Anticommutation bounds for the XY model in a field on a 9-site fragment of the body-centred cubic lattice

With Pauli matrices X, Y, Z on 9 sites, H is the sum of
3XᵢXⱼ − YᵢYⱼ on i–j = 1–4, 1–5, 2–6, 2–7, 3–6, 3–7, 4–7, 5–7, 6–8, 6–9, 7–8, 7–9
−Zᵢ on every site
Bound its lowest eigenvalue E₀.

Bounds, including those on the stars' eigenvalues, are rounded outwards (lower ones down, upper ones up). Percentages come from the printed bounds.

The 33 terms alone give E₀ ≥ −12×3 − 21×1 = −57. If strings P anticommute in pairs, (Σ cP)² = Σ c². Split H into such groups, and add up their minima:
  3X₁X₄ − Y₁Y₅ − Z₁ ≥ −√11
  −Y₁Y₄ + 3X₄X₇ − Z₄ ≥ −√11
  3X₁X₅ − Y₅Y₇ − Z₅ ≥ −√11
  3X₂X₆ − Y₃Y₆ − Z₆ ≥ −√11
  −Y₂Y₆ + 3X₂X₇ − Z₂ ≥ −√11
  −Y₂Y₇ + 3X₅X₇ − Z₇ ≥ −√11
  3X₃X₆ − Y₃Y₇ − Z₃ ≥ −√11
  3X₃X₇ − Y₄Y₇ ≥ −√10
  3X₆X₈ − Y₇Y₈ − Z₈ ≥ −√11
  −Y₆Y₈ + 3X₇X₈ ≥ −√10
  3X₆X₉ − Y₇Y₉ − Z₉ ≥ −√11
  −Y₆Y₉ + 3X₇X₉ ≥ −√10
So E₀ ≥ −9×√11 − 3×√10 ≥ −39.337.

Halving some terms between two groups does better:
  3X₁X₄ − Y₄Y₇ − Z₄ ≥ −√11
  −Y₁Y₄ + 3X₁X₅ − Z₁ ≥ −√11
  −Y₁Y₅ + 3X₅X₇ − Z₅ ≥ −√11
  3X₂X₆ − Y₂Y₇ − 0.5Z₂ ≥ −√10.25
  −Y₂Y₆ + 3X₂X₇ − 0.5Z₂ ≥ −√10.25
  3X₃X₆ − Y₃Y₇ − 0.5Z₃ ≥ −√10.25
  −Y₃Y₆ + 3X₃X₇ − 0.5Z₃ ≥ −√10.25
  3X₄X₇ − Y₇Y₉ − 0.5Z₇ ≥ −√10.25
  −Y₅Y₇ + 3X₇X₈ − 0.5Z₇ ≥ −√10.25
  3X₆X₈ − Y₇Y₈ − Z₈ ≥ −√11
  −Y₆Y₈ + 3X₆X₉ − Z₆ ≥ −√11
  −Y₆Y₉ + 3X₇X₉ − Z₉ ≥ −√11
So E₀ ≥ −6×√11 − 6×√10.25 ≥ −39.110.

Or split H into stars, each with the field on a site and half of each of its bonds. Their lowest eigenvalues are at least −3.317 for {1…5,8,9}, −6.195 for {6} and −9.158 for {7}, so E₀ ≥ −38.572.

From above, take a stabilizer state with X₁X₄ = X₁X₅ = X₂X₆ = X₂X₇ = X₃X₆ = X₄X₇ = X₆X₈ = X₆X₉ = −1. Then X₃X₇ = X₂X₆·X₂X₇·X₃X₆ = −1, X₅X₇ = X₁X₄·X₁X₅·X₄X₇ = −1, X₇X₈ = X₂X₆·X₂X₇·X₆X₈ = −1 and X₇X₉ = X₂X₆·X₂X₇·X₆X₉ = −1. The other 21 terms average 0, as each anticommutes with one of these (Y₁Y₄ with X₁X₅, Y₁Y₅ with X₁X₄, Y₂Y₆ with X₂X₇, Y₂Y₇ with X₂X₆, Y₃Y₆ with X₂X₆, Y₃Y₇ with X₂X₇, Y₄Y₇ with X₁X₄, Y₅Y₇ with X₁X₅, …). So E₀ ≤ −12×3 = −36.

Diagonalization certifies −37.22140 ≤ E₀ ≤ −37.22139. Relative to that upper bound, the groups are 5.1% off, the stars 3.6% and the stabilizer state 3.3%. A moment bound minimizes ⟨H⟩ requiring only ⟨O†O⟩ ≥ 0, for O in the span of 1 and:
  the 27 single Paulis (41 moments after symmetry): E₀ ≥ −48.001, 29% off
  the 33 terms, knowing only which anticommute (Lovász): E₀ ≥ −39.009, 4.8% off
  the terms, with their true products (87 moments): E₀ ≥ −38.884, 4.5% off
  + all strings on a site or bond (217 moments, 0.2 s): E₀ ≥ −37.303, 0.22% off
  + products of touching terms (373 moments, 1 s): E₀ ≥ −37.233, 0.031% off
  + products of any two terms (953 moments, 40 s): E₀ ≥ −37.2214, <0.001% off

Uncertified means of each type of term:
term | Lovász | last relaxation | a ground state
XX | −0.923 | −0.964 | −0.964
YY | 0.308 | 0.092 | 0.092
Z | 0.232 | 0.159 | 0.159